Coupled CH₃ and CD₃ tops in 2,3-dimethylfuran

In 2,3-dimethylfuran (SMILES Cc1ccoc1C), top 1 is a CH₃ on C and top 2 a CD₃ on C, with top 1 nearer to the O atom. Let φᵢ be top i's angle from the potential's minimum, right-handed about the bond that points out to it. With pᵢ = −i∂/∂φᵢ, yᵢ = 1 − cos 3φᵢ and sᵢ = sin 3φᵢ, the model on the torus is, in cm⁻¹,

H = 5.38p₁² + 2.78p₂² + 0.04p₁p₂ + 117y₁ + 88y₂ − 5y₁y₂ + 20s₁s₂.

The potential was fitted to MP2/def2-TZVP energies of relaxed structures (rms error 7 cm⁻¹), and the kinetic terms come from the moments of inertia; the rounded numbers define H. Each pᵢ is conserved modulo 3. Let E(σ₁,σ₂) be the lowest level with pᵢ ≡ σᵢ, and bound E(0,0), E(1,0), E(0,1), E(1,1) and E(1,−1) well enough to order them. All claims are about this model, not about experiment.

Bounds, including derived ones and the separated tops' levels, are rounded outwards (lower ones down, upper ones up), unless marked ≈. The percentage comes from the printed numbers.

First separate the tops, using 0.04p₁p₂ ≥ −0.02(p₁² + p₂²), −5y₁y₂ ≥ −2.5(y₁² + y₂²) and 20s₁s₂ ≥ −10(s₁² + s₂²), with y² = 2y − s². Then H ≥ h₁ + h₂, with h₁ = 5.36p₁² + 112y₁ − 7.5s₁² and h₂ = 2.76p₂² + 83y₂ − 7.5s₂². Plane waves with a bounded tail give their two lowest levels from below: h₁ has 46.211 and 134.999 for σ = 0, and 46.337 and 132.329 for σ = ±1; h₂ has 28.267 and 82.914 for σ = 0, and 28.284 and 82.482 for σ = ±1. The sum of the two tops' lowest levels bounds a sector's lowest level. The smaller sum with one top excited, β, bounds its next level.

sector | separable bound | β
(0,0) | 74.478 | 129.125
(1,0) | 74.604 | 129.251
(0,1) | 74.495 | 128.693
(1,1) | 74.621 | 128.819
(1,−1) | 74.621 | 128.819

Against the upper bound E(0,0) ≤ 81.0004861 found below, this is 6.52 too low (8.0% of E(0,0), in 400 ms), whereas the product state closest to the last Ritz vector below gives E(0,0) ≤ 81.22, 0.22 higher. Switching on one coupling at a time (uncertified), 0.04p₁p₂ moves the level by −0.00024 and leaves a slack of 0.19; −5y₁y₂ moves the level by −0.22 and leaves a slack of 0.39; 20s₁s₂ moves the level by −0.22 and leaves a slack of 5.9.

In waves with pᵢ = σᵢ + 3kᵢ, the diagonal is the kinetic energy plus 200, and the elements for a step in (p₁, p₂) are −56 for ±(3, 0), −41.5 for ±(0, 3), −6.25 for ±(3, 3) and 3.75 for ±(3, −3). Keep |kᵢ| ≤ M. The Ritz vector's mean and variance, evaluated exactly, go into Temple's inequality with β. In the table it first beats the separable bound at M = 2, where it is 81.373 − 129.53/(129.125 − 81.373) ≈ 78.66 for E(0,0). Differences between sectors are taken before the levels' bounds are rounded.

M | E(0,0) | E(1,0) − E(0,0) | E(0,1) − E(0,0) | E(1,1) − E(1,−1) | time
1 | [39, 92] | [−57, 54] | [−55, 54] | [−64, 64] | 8 ms
2 | [78.6, 81.4] | [−3.5, 3.0] | [−3.2, 2.9] | [−4.3, 4.3] | 20 ms
3 | [80.951, 81.006] | [0.02, 0.17] | [−0.08, 0.08] | [−0.12, 0.12] | 40 ms
4 | [81.00010, 81.00052] | [0.1050, 0.1062] | [0.0116, 0.0131] | [−0.0012, 0.0012] | 50 ms
5 | [81.0004846, 81.0004861] | [0.10571, 0.10572] | [0.012590, 0.012597] | [−5×10⁻⁶, 7×10⁻⁶] | 90 ms
6 | [81.0004860, 81.0004861] | [0.10571, 0.10572] | [0.012594, 0.012595] | [0.992×10⁻⁶, 1.018×10⁻⁶] | 200 ms
7 | [81.0004860, 81.0004861] | [0.10571, 0.10572] | [0.012594, 0.012595] | [1.0052×10⁻⁶, 1.0053×10⁻⁶] | 200 ms

The sign of E(1,0) − E(0,0) is fixed at M = 3, the sign of E(0,1) − E(0,0) is fixed at M = 4 and the sign of E(1,1) − E(1,−1) is fixed at M = 6. The last row's bounds also put E(1,0) − E(0,1) in [0.093118, 0.093119] and E(1,−1) − E(1,0) in [0.012581, 0.012582], so the order in 2,3-dimethylfuran is E(0,0) < E(0,1) < E(1,0) < E(1,−1) < E(1,1). The splitting E(1,0) − E(0,0) is 3.1691 to 3.1695 GHz. For independent tops the splittings would add; here the mean of E(1,±1) departs from that by an amount in [−1.24×10⁻⁵, −1.23×10⁻⁵]. Alone, and uncertified, 0.04p₁p₂ would make E(1,1) − E(1,−1) equal to 2.3×10⁻⁶, and 20s₁s₂ to −5.6×10⁻⁸.

Gaps and ratios use the printed bounds unless stated. Intermediate decimals and uncertified values are each rounded from full precision. The conclusions use the row M = 7.